A ring of 20 squares around 2/5 of a flux quantum

· · A B · ·
· C D E F ·
· G H I J K
· L M ○ N ·
O P Q R S ·
· · T · · ·

A flux f = 2/5 threads the hole ○, and the lettered unit squares are field-free, with Neumann walls. Bound the lowest eigenvalue λ₁ of the continuum magnetic Laplacian.

Bounds, including those on the difference between two levels, are rounded outwards (lower ones down, upper ones up). Gaps and that difference come from the printed bounds.

For an upper bound, let ψ have constant modulus, and let its phase change only across the strips from the hole to the outside: N and R of length 1; LM of length 2; BEI of length 3. They add like resistors, to Σ1/length = 17/6, so λ₁ ≤ (4π/5)²/(20×17/6) ≤ 0.112.

From below, split ψ into its means on the squares and a remainder, which costs at least π². That gives 1/λ₁ ≤ 1/a + 1/π², where a is the lowest level of the squares' graph Laplacian, with the phase 4π/5 on QR. Less 0.0394, that matrix has these Gaussian pivots:

square | neighbours | diagonal | pivot
A | B D | 1.9606 | 1.961
B | A E | 1.9606 | 1.451
C | D G | 1.9606 | 1.961
D | A C E H | 3.9606 | 2.761
E | B D F I | 3.9606 | 2.610
F | E J | 1.9606 | 1.577
G | C H L | 2.9606 | 2.327
H | D G I M | 3.9606 | 2.820
I | E H J | 2.9606 | 1.882
J | F I K N | 3.9606 | 2.397
K | J | 0.9606 | 0.543
L | G M P | 2.9606 | 2.332
M | H L Q | 2.9606 | 1.626
N | J S | 1.9606 | 1.115
O | P | 0.9606 | 0.961
P | L O Q | 2.9606 | 1.246
Q | M P R T | 3.9606 | 1.726
R | Q S | 1.9606 | 1.381
S | N R | 1.9606 | 0.449
T | Q | 0.9606 | 0.0018

All 20 are positive, so a > 0.0394 and λ₁ ≥ 0.0392. On Crouzeix–Raviart triangles of diameter h:

h | edges | Liu's bound | linear Ritz | gap/Ritz | time
1 | 134 | 0.0437 | 0.0578 | 24% | 20 ms
1/2 | 508 | 0.0471 | 0.0528 | 11% | 40 ms
1/4 | 1976 | 0.0486 | 0.0510 | 4.7% | 80 ms
1/8 | 7792 | 0.04930 | 0.05020 | 1.8% | 0.4 s

Given Liu's bound on a higher level, Lehmann–Goerisch with quartic elements encloses two.

f | graph bound | given | λ₁ | λ₂ | strips' bound
1/12 | 0.00208 | λ₃ ≥ 0.442 | 0.002636 to 0.002637 | 0.2834 to 0.2835 | π²/2040 ≤ 0.00484
1/6 | 0.00823 | λ₃ ≥ 0.465 | 0.01036 to 0.01037 | 0.2577 to 0.2579 | π²/510 ≤ 0.0194
1/4 | 0.0178 | λ₃ ≥ 0.493 | 0.02253 to 0.02254 | 0.2268 to 0.2269 | 3π²/680 ≤ 0.0436
1/3 | 0.0298 | λ₃ ≥ 0.517 | 0.03768 to 0.03769 | 0.1965 to 0.1966 | 2π²/255 ≤ 0.0775
2/5 | 0.0392 | λ₃ ≥ 0.532 | 0.04974 to 0.04975 | 0.1762 to 0.1763 | 24π²/2125 ≤ 0.112
5/12 | 0.0413 | λ₃ ≥ 0.535 | 0.05234 to 0.05235 | 0.1722 to 0.1723 | 5π²/408 ≤ 0.121
1/2 | 0.0465 | λ₃ ≥ 0.542 | 0.05917 to 0.05918 | 0.1621 to 0.1622 | 3π²/170 ≤ 0.175

At f = 1/2 they avoid crossing by 0.102 to 0.104, and the lower quartic state has these probabilities, in percent and uncertified:

   ·    ·  7.7  7.4    ·    ·
   ·  7.5  7.2  6.5  5.5    ·
   ·  6.8  6.4  5.3  3.9  3.8
   ·  6.0  5.1    ○  1.1    ·
 6.1  5.3  3.7  1.0 <0.1    ·
   ·    ·  3.7    ·    ·    ·